18 particles with the Coulomb repulsion 1/r in a periodic 3D cell

18 identical classical particles lie in a periodic cell of volume 18, which is a 1 : 1 : 2 box. They and their images interact by v(r) = 1/r, in a uniform neutralizing background. Enclose e₀, the least value of the energy per particle e.

Bounds are rounded outwards (lower ones down, upper ones up). Gaps come from the printed bounds.

The edges are 2.08, 2.08, 4.16, and the wave exp(2πik·x) with indices (n₁ n₂ n₃) has k² = q/17.307, where q = 4n₁² + 4n₂² + n₃². Take Ewald's split v = s + w with s = erfc(√π r)/r, and let a hat denote the Fourier transform. Then e = b + ½ Σ s(r) + ½ Σ m ŵ(k). The first sum is over a particle's partners and images, averaged over particles, and the second over k ≠ 0, with m = |Σ exp(2πik·x)|²/324. The constant is b = [−ŝ(0) − w(0)]/2 = −1.5. Both sums are nonnegative, and a particle's own images give 1.78×10⁻⁷, so e₀ ≥ −1.5000.

A Bravais lattice fits if its reciprocal basis has integer indices with determinant ±18. The best found are:
basis | q | first three r (partners) | ½ Σ s | ½ Σ m ŵ | e, at most
(1 0 4) (2 −1 0) (0 2 −2) | 20, 20, 20 | 1.059 (6), 1.201 (2), 1.266 (6) | 0.0283 | 0.0309 | −1.4408
(2 0 −1) (1 −2 1) (1 0 4) | 17, 21, 20 | 1.014 (2), 1.04 (2), 1.09 (2) | 0.0308 | 0.0345 | −1.4347
(1 −1 −3) (2 1 0) (0 2 −2) | 17, 20, 20 | 1.04 (2), 1.059 (4), 1.114 (2) | 0.0306 | 0.0349 | −1.4345
(1 −1 −3) (1 0 4) (1 2 0) | 17, 20, 20 | 0.96 (2), 1.04 (2), 1.132 (2) | 0.03403 | 0.03693 | −1.4290
None of 304 numerical descents beats the first.

Following Delsarte and Yudin, move a function g(x) = Σ g_k cos(2πk·x)/18 from the first sum to the second. Both stay nonnegative if g lies below s summed over images and g_k ≥ −ŵ(k), and the bound rises by [g₀ − g(0)]/2. Linear programs find g, and Taylor bounds on boxes prove the inequality. Gaps are relative to the 0.0592 between b and the upper bound. Unused waves have g_k = 0, so their ½ Σ m ŵ is dropped, which is listed for the best trial on the same scale. The relaxed (dual) optimum can give an unused wave an impossible m ≤ −0.002, and the first with k² < 5.5 is named.
q up to | waves | lower bound | gap | dropped | violated | seconds
5 | 16 | −1.4923 | 87% | 52% | m(1 0 2) = −0.41 | 0.2
12 | 46 | −1.4787 | 64% | 52% | m(1 0 3) = −0.22 | 0.4
21 | 116 | −1.4617 | 35% | 15% | m(2 0 4) = −0.31 | 0.7
41 | 296 | −1.4457 | 8.3% | 0.24% | m(3 0 3) = −0.28 | 1.1
61 | 506 | −1.4446 | 6.4% | under 0.1% | m(4 1 0) = −0.050 | 2.6
84 | 838 | −1.4446 | 6.4% | under 0.1% | m(3 3 4) = −0.039 | 3.2
So −1.4446 ≤ e₀ ≤ −1.4408.

Some waves of the best certificate, with m averaged over those related by symmetry (uncertified; 0 means zero within the solvers' tolerance):
indices | number | q | k | ŵ | ŵ + g_k | m, relaxed | m, trial
(0 0 1) | 2 | 1 | 0.240 | 4.59 | 4.63 | 0 | 0
(0 0 2) | 2 | 4 | 0.481 | 0.666 | 0.671 | 0 | 0
(1 0 0) | 4 | 4 | 0.481 | 0.666 | 0.670 | 0 | 0
(0 0 3) | 2 | 9 | 0.721 | 0.119 | 0.104 | 0 | 0
(1 1 2) | 8 | 12 | 0.833 | 0.0520 | 0.0348 | 0 | 0
(1 0 3) | 8 | 13 | 0.867 | 0.0400 | 0.0244 | 0 | 0
(0 0 4) | 2 | 16 | 0.961 | 0.0189 | 0.00622 | 0 | 0
(2 0 0) | 4 | 16 | 0.961 | 0.0189 | 0.0045 | 0 | 0
(1 1 3) | 8 | 17 | 0.991 | 0.0148 | 0.0043 | 0 | 0
(2 0 1) | 8 | 17 | 0.991 | 0.0148 | 0.0026 | 0 | 0
(1 0 4) | 8 | 20 | 1.075 | 0.00730 | 0 | 0.21 | 0.25
(2 0 2) | 8 | 20 | 1.075 | 0.00730 | 0 | 0.15 | 0.25
(2 1 0) | 8 | 20 | 1.075 | 0.00730 | 0 | 0.043 | 0.25
(2 1 1) | 16 | 21 | 1.102 | 0.00580 | 0 | 0.17 | 0
(1 1 4) | 8 | 24 | 1.178 | 0.00294 | 0 | 0.15 | 0.25
(2 1 2) | 16 | 24 | 1.178 | 0.00294 | 0 | 0.16 | 0.25
(0 0 5) | 2 | 25 | 1.202 | 0.00236 | 0 | 0.30 | 0
(2 0 3) | 8 | 25 | 1.202 | 0.00236 | 0 | 0.31 | 0
(1 0 5) | 8 | 29 | 1.294 | 0.000983 | 4.6×10⁻⁷ | 0 | 0
(2 1 3) | 16 | 29 | 1.294 | 0.000983 | 0.00018 | 0 | 0
Over all waves, and from unrounded values, the trial's ½ Σ (ŵ + g_k) m is under 1% of the gap, and its pairs' s − g is the rest.

The infinite bcc crystal has e = −1.4442. That lies within the enclosure, so no frustration is proved.